Three protons and five neutrons in the 0g9/2 shell with an attraction in J = 3 pairs alone: bounds on the lowest I = 0, T = 1 level

Three protons and five neutrons occupy one j = 9/2 orbit, a finite basis of 20 states. In MeV,
H = −n₃,
where n_J counts the pairs of angular momentum J = 0, …, 9 (isospin 1 for even J, 0 for odd). The lowest level thus has as many J = 3 pairs as its quantum numbers permit. Bound E, the lowest of the eight levels with total spin I = 0 and isospin T = 1.

After allowing for any numerical error, bounds are rounded outwards (lower ones down, upper ones up), and the certificate's collected terms down. Gaps and percentages come from the printed numbers.

⟨H⟩ depends only on the mean n_J ≥ 0, so minimizing it under any conditions that every state obeys bounds E from below. There are 8·7/2 = 28 pairs, so E ≥ 28·(−1) = −28. Written as a sum over pairs, T² fixes Y = n₀ + n₂ + n₄ + n₆ + n₈ at T(T + 1)/2 + 3·8·6/8 = 19. Likewise I² fixes X = 2 n₁ + 6 n₂ + 12 n₃ + 20 n₄ + 30 n₅ + 42 n₆ + 56 n₇ + 72 n₈ + 90 n₉ at I(I + 1) + 8·6·j(j + 1) = 1188. These sum rules give −9.00, at n₃ = 9, n₆ = 48/5 and n₈ = 47/5.

The square of the rank-k multipole operator (k = 2, …, 9) can't be negative. Recoupled into pairs, it is G_k = 8 + 2 Σ R_k(J) n_J ≥ 0, with R_k(J) = −10(−1)^J{9/2 9/2 J; 9/2 9/2 k} (a 6j symbol). The isovector one (k ≥ 1) is G′_k = 24 + 2 (Σ_(J even) − 3 Σ_(J odd)) R_k(J) n_J ≥ 0. The SO(5) quasi-spin Casimir gives n₀ = [(8 − v)(18 − v)/4 + t(t + 1) − 2]/10 at seniority v and reduced isospin t. State counting allows (v, t) = (4, 2), (6, 1) and (8, 1), with n₀ = 9/5, 3/5 and 0, so n₀ ≤ 9/5.

Of these 18 inequalities the minimum violates six. Each step imposes the violated one that raises the bound most. Only the closest runners-up are named, and bounds come from the unrounded minima.
1. G′₅ = 24 − (858 n₀ − 1014 n₁ − 247 n₂ + 1161 n₃ − 17 n₄ − 1017 n₅ + 104 n₆ + 1128 n₇ + 204 n₈ + 108 n₉)/429 is −93/13 there. Imposing G′₅ ≥ 0 gives E ≥ −8.11, at n₂ ≈ 4.61, n₃ ≈ 8.10, n₅ ≈ 0.896 and n₈ ≈ 14.39. In its place, G₄ (which was −0.091) would give −8.99, G₆ (which was −5.2) would give no gain and G₇ (which was −2.6) would give no gain.
2. G₄ = 8 + (2574 n₀ + 1534 n₁ + 39 n₂ − 1041 n₃ − 1051 n₄ − 51 n₅ + 984 n₆ + 664 n₇ − 1116 n₈ + 324 n₉)/1287 is −10.9 there. Imposing G₄ ≥ 0 gives E ≥ −7.72, at n₂ ≈ 0.8029, n₃ ≈ 7.712, n₅ ≈ 1.288, n₆ ≈ 8.607 and n₈ ≈ 9.590. In its place, G₃ (which was −7.0) would give −7.86, G₆ (which was −1.8) would give −8.04 and G′₈ (which was −2.8) would give −8.05.
3. G₆ = 8 + (858 n₀ + 130 n₁ − 416 n₂ − 160 n₃ + 328 n₄ + 104 n₅ − 365 n₆ + 247 n₇ − 75 n₈ + 9 n₉)/429 is −4.34 there. Imposing G₆ ≥ 0 gives E ≥ −7.33, at n₀ ≈ 0.622, n₁ ≈ 1.68, n₃ ≈ 7.32, n₄ ≈ 0.613, n₆ ≈ 6.49 and n₈ ≈ 11.28. In its place, G′₂ (which was −0.69) would give −7.66.
4. G₇ = 8 − (43758 n₀ − 5746 n₁ − 21216 n₂ + 11424 n₃ + 11288 n₄ − 19176 n₅ + 12597 n₆ − 4603 n₇ + 927 n₈ − 81 n₉)/21879 is −1.2 there. Imposing G₇ ≥ 0 gives E ≥ −7.24, at n₀ ≈ 1.15, n₂ ≈ 0.713, n₃ ≈ 7.23, n₅ ≈ 1.74, n₆ ≈ 6.41, n₈ ≈ 10.73 and n₉ ≈ 0.0337. In its place, G′₂ (which was −9.3) would give −7.31.
Now all 18 hold. For a certificate, subtract the conditions with rounded multipliers, collect terms, and give all 28 pairs the lowest coefficient:
H ≥ H − 0.07197 G′₅ − 0.215 G₄ − 0.1353 G₆ − 0.2042 G₇ − 0.3929 (Y − 19) − 0.005572 (X − 1188)
≥ 7.9213 − 0.5412 n₀ − 0.5322 n₁ − 0.5411 n₂ − 0.5412 n₃ − 0.3298 n₄ − 0.5411 n₅ − 0.5412 n₆ − 0.3546 n₇ − 0.5412 n₈ − 0.5411 n₉
≥ 7.9213 − 28·0.5412 ≥ −7.24.
Leaving out one group at a time, the linear program falls to −7.64 without the even-rank G_k, to −7.31 without the odd-rank G_k and to −7.27 without the G′_k, and can spare seniority.

Trial states in this sector bound E from above. One of greatest G₂, with n_J ≈ 0.76, 0.58, 3.54, 1.77, 4.16, 1.80, 4.25, 1.79, 6.29, 3.06, gives E ≤ −1.76. The best I = 0, T = 1 vector in 1,810 determinants (0.7 s), with n_J ≈ 0.65, 0.75, 1.65, 2.31, 4.27, 1.47, 6.44, 2.49, 5.99, 1.97, gives E ≤ −2.31. The best vector's excess of 4.93 MeV over −7.24 comes from the certificate's terms (multiplier times value in the unrounded state), led by 0.215·6.33 for G₄ (28%), 0.2114·4.27 for n₄ (18%), 0.07197·11.4 for G′₅ (17%), 0.1353·5.62 for G₆ (15%) and 0.2042·2.95 for G₇ (12%).

For O of the form a†a†a† (T1) or a†a†a (T2), the three-body terms of O†O + OO† ≥ 0 cancel, which leaves 49 matrix conditions on the n_J, of size ≤ 10. Step 4 violates 30, above all T2 at rank 5/2 and isospin 1/2. That one implies 50 n₀ − 22 n₁ − n₂ − 29 n₃ + 71 n₄ + 81 n₅ − 26 n₆ + 53 n₇ − 10 n₈ − 5 n₉ ≥ 0, where step 4 has −286, and this cut alone gives −6.00. With all 49, a minimum (uncertified) has n_J ≈ 0.54, 0.58, 1.47, 4.42, 2.37, 1.86, 5.90, 1.36, 8.72, 0.78.
conditions | E ≥ | gap | time
sum rules | −9.00 | 577% | <1 ms
linear program | −7.24 | 425% | 2 ms
+ T1 | −6.53 | 364% | 20 ms
+ T2 | −4.42 | 182% | 50 ms
Gaps to the upper bound are shares of the 1.16 MeV of binding below −1.15, the mean energy of all T = 1 states. So −4.42 ≤ E ≤ −2.31 MeV, with the lower bound from the T2 row, whose own certificate isn't printed.

For 8 nucleons and I = 0, each isospin has its own value of Y, and so its own two lower bounds and upper bound:
T | levels | linear program | + T1, T2 | E ≤
0 | 16 | −7.63 | −4.78 | −3.71
1 | 8 | −7.24 | −4.42 | −2.31
2 | 10 | −6.08 | −3.68 | −2.89
3 | 1 | −4.00 | −2.53 | −1.17
4 | 1 | 0.00 | 0.00 | 0.01
The best trial state has T = 0, but these figures don't exclude T = 1 as the lowest.